Young-diagram inequalities for an SU(3) strip with four sites, one square, four pentagons and one pendant site per cell

For each n ∈ ℤ, the sites aₙ, bₙ, cₙ and dₙ have three states (colours), P swaps two sites, and

H = Σₙ [P(aₙ, bₙ) + P(aₙ, cₙ) + P(cₙ, bₙ₊₁) + P(bₙ, aₙ₊₁) + P(cₙ, dₙ) + P(cₙ, cₙ₊₁)].

Bound the ground-state energy per cell, e, in exact rationals.

Bounds and percentage ranges are rounded outwards (lower ends down, upper ends up), but values after ≈ are rounded to the nearest. The gap and percentages come from the printed bounds.

Averaged over n, let x = ⟨P(aₙ, bₙ)⟩, y = ⟨P(aₙ, cₙ) + P(cₙ, bₙ₊₁)⟩/2, z = ⟨P(bₙ, aₙ₊₁)⟩, u = ⟨P(cₙ, dₙ)⟩ and v = ⟨P(cₙ, cₙ₊₁)⟩, so that e = x + 2y + z + u + v. A block here is two groups of sites, with one coupling inside each and one between them. The sum P(A) of all swaps in a group equals Σ(column − row) over the boxes of its Young diagram, which has at most three rows and is written by row lengths. The swaps across are P(A; B) = P(A ∪ B) − P(A) − P(B), and α⊗β → γ gives the diagrams of A, B and A ∪ B. A block's lowest level, averaged over its images under the lattice's symmetries, is a linear inequality on the means, and a linear program combines these.

Single bonds give x ≥ −1, y ≥ −1, z ≥ −1, u ≥ −1 and v ≥ −1, so e ≥ −1 − 2 − 1 − 1 − 1 = −6. Such blocks of three gain nothing in x, y, z, u and v alone.

Blocks of four sites:
- P(c₁, a₂; b₂, c₂) is least for [11]⊗[2] → [211], at −2 + 1 − 1 = −2, tied with [2]⊗[11] → [211] and [2]⊗[2] → [22], so x + 2y + v ≥ −2 (the last optimum had −4).
Then e = (x + 2y + v) + z + u ≥ −2 − 1 − 1 = −4. An optimal point is x = −1/2, y = −1/2, z = −1, u = −1, v = −1/2.

Blocks of up to five sites:
- P(b₁, b₂, c₂; a₂) is least for [21]⊗[1] → [211], at −2 − 0 = −2, so x + y + z ≥ −2.
- P(a₁, d₁, b₂, c₂; c₁) is least for [22]⊗[1] → [221], at −2 − 0 = −2, tied with [31]⊗[1] → [311], so 2y + u + v ≥ −2 (was −5/2).
- P(c₁, a₂, d₂, c₃; c₂) is least for [22]⊗[1] → [221], at −2 − 0 = −2, tied with [31]⊗[1] → [311], so y + u + 2v ≥ −2 (was −5/2).
Then e = (x + y + z) + (1/3)(2y + u + v) + (1/3)(y + u + 2v) + (1/3)u ≥ −2 − 2/3 − 2/3 − 1/3 = −11/3 ≈ −3.6667. An optimal point is x = −1, y = −1/3, z = −2/3, u = −1, v = −1/3.

Blocks of six sites:
- P(c₁, a₂, d₂, b₃, c₃; c₂) is least for [32]⊗[1] → [321], at 0 − 2 = −2, tied with [41]⊗[1] → [411], so 2y + u + 2v ≥ −2 (was −7/3).
Then e = (x + y + z) + (1/2)(2y + u + 2v) + (1/2)u ≥ −2 − 1 − 1/2 = −7/2 = −3.5. An optimal point is x = −1/2, y = −1/2, z = −1, u = −1, v = 0.

Bring in the uncoupled p = ⟨P(bₙ, cₙ) + P(cₙ, aₙ₊₁)⟩/2, q = ⟨P(aₙ, aₙ₊₁) + P(bₙ, bₙ₊₁)⟩/2 and r = ⟨P(bₙ, cₙ₊₁) + P(cₙ, aₙ₊₂)⟩/2, which must cancel in the end:
- P(a₁, b₂, c₂; b₁, c₁, a₂) + 2P(b₁, c₁, a₂) is least for [111]⊗[111] → [222], at (−3 + 3 + 3) + 2×(−3) = −3, tied with four others, so 2x + 3y + 2z + v + 4p + 2q + r ≥ −3.
- 3P(b₁, b₂, c₂; a₂) − P(b₁, b₂, c₂) is least for [21]⊗[1] → [211], at 3(−2 − 0) − 0 = −6, tied with [3]⊗[1] → [31], so 3x + 3y + 3z − p − q − r ≥ −6.
- P(c₁, a₂, b₃, c₃; b₂, a₃) + P(b₂, a₃) is least for [22]⊗[2] → [222], at (−3 − 0 − 1) + 1 = −3, tied with [4]⊗[11] → [411], so 2x + 2y + z + 2q + 2r ≥ −3.
- P(c₁, a₂, a₃, c₃; b₂) is least for [22]⊗[1] → [221], at −2 − 0 = −2, tied with [31]⊗[1] → [311], so x + y + z + r ≥ −2.
- P(b₁, a₃; a₂, b₂) is least for [11]⊗[2] → [211], at −2 + 1 − 1 = −2, tied with [2]⊗[11] → [211] and [2]⊗[2] → [22], so z + q ≥ −1.
Then e = (1/17)(2x + 3y + 2z + v + 4p + 2q + r) + (4/17)(3x + 3y + 3z − p − q − r) + (2/51)(2x + 2y + z + 2q + 2r) + (5/51)(x + y + z + r) + (8/17)(2y + u + 2v) + (2/51)(z + q) + (9/17)u ≥ −3/17 − 24/17 − 2/17 − 10/51 − 16/17 − 2/51 − 9/17 = −58/17 ≈ −3.4118. An optimal point is x = −1/2, y = −7/17, z = −1, u = −1, v = −3/34, p = 6/17, q = 0, r = −3/34.

All two-group blocks of up to six among nine consecutive sites (ordered a₁, b₁, c₁, d₁, a₂, …), with 21 unknowns, give e ≥ −3.3459 from 15 inequalities, a separate certificate that is not printed. The uncoupled p, q and r were picked with hindsight, by trying subsets of the means in this program's certificate.

From above, take products of antisymmetrized blocks. A swap is −1 inside one, and between blocks its mean is the chance of equal colours. Periods of 1, 2 and 3 cells were searched.
- Single sites, repeated every two cells: give colour 1 to a₁, d₁, a₂, d₂, colour 2 to b₁, c₁ and colour 3 to b₂, c₂. Then x = 0, y = 0, z = 0, u = 0 and v = 0, so e ≤ 0.
- Pairs, repeated every three cells: antisymmetrize b₁a₂ in colours {1, 2}, c₁d₁ in colours {1, 2}, c₂d₂ in colours {1, 3}, a₃b₃ in colours {1, 2} and c₃d₃ in colours {2, 3}; give colour 3 to a₁, b₂. Then x = (2×0 − 1)/3 = −1/3, y = (2×0 + 4×1/4)/6 = 1/6, z = (−1 + 2×0)/3 = −1/3, u = −1 and v = 1/4, so e ≤ −13/12 ≈ −1.0833.
- Up to three sites, repeated every three cells: antisymmetrize a₁c₁d₁ in a singlet, b₁a₂b₂ in a singlet, c₂d₂b₃ in a singlet and a₃c₃d₃ in a singlet. Then x = (2×1/3 − 1)/3 = −1/9, y = (−3×1 + 3×1/3)/6 = −1/3, z = (−1 + 2×1/3)/3 = −1/9, u = −1 and v = 1/3, so e ≤ −14/9 ≈ −1.5556.

Numerically, weighted clusters of 9 sites certify e ≥ −3.014 (0.5 s for the best cluster tried), and a matrix-product state of bond dimension 32 certifies e ≤ −2.496 (4 s). The gap between the rational bounds −3.3459 (from all two-group blocks) and −14/9 is 1.79, about 40% of the best upper bound's depth below the infinite-temperature energy of 2. By the numerical bounds, the rational lower bound's own error is 18 to 48% of that gap.

The matrix-product state has x = −0.542, y = −0.270, z = −0.539, u = −0.851, v = −0.024, p = 0.483, q = 0.117 and r = 0.356 (uncertified).

With coupling J on the v bonds, e = x + 2y + z + u + Jv. Keep to coupled pairs. Other blocks then matter too:
- P(a₁, d₁, b₂; c₁) is least for [21]⊗[1] → [211], at −2 − 0 = −2, so 2y + u ≥ −2.

J | optimal x, y, z, u, v | e ≥
0 to 1 | −1/2, −1/2, −1, −1, 0 | −7/2
1 to 2 | −1, 0, −1, −1, −1/2 | −3 − (1/2)J
2 to 4 | −1, 0, −1, 0, −1 | −2 − J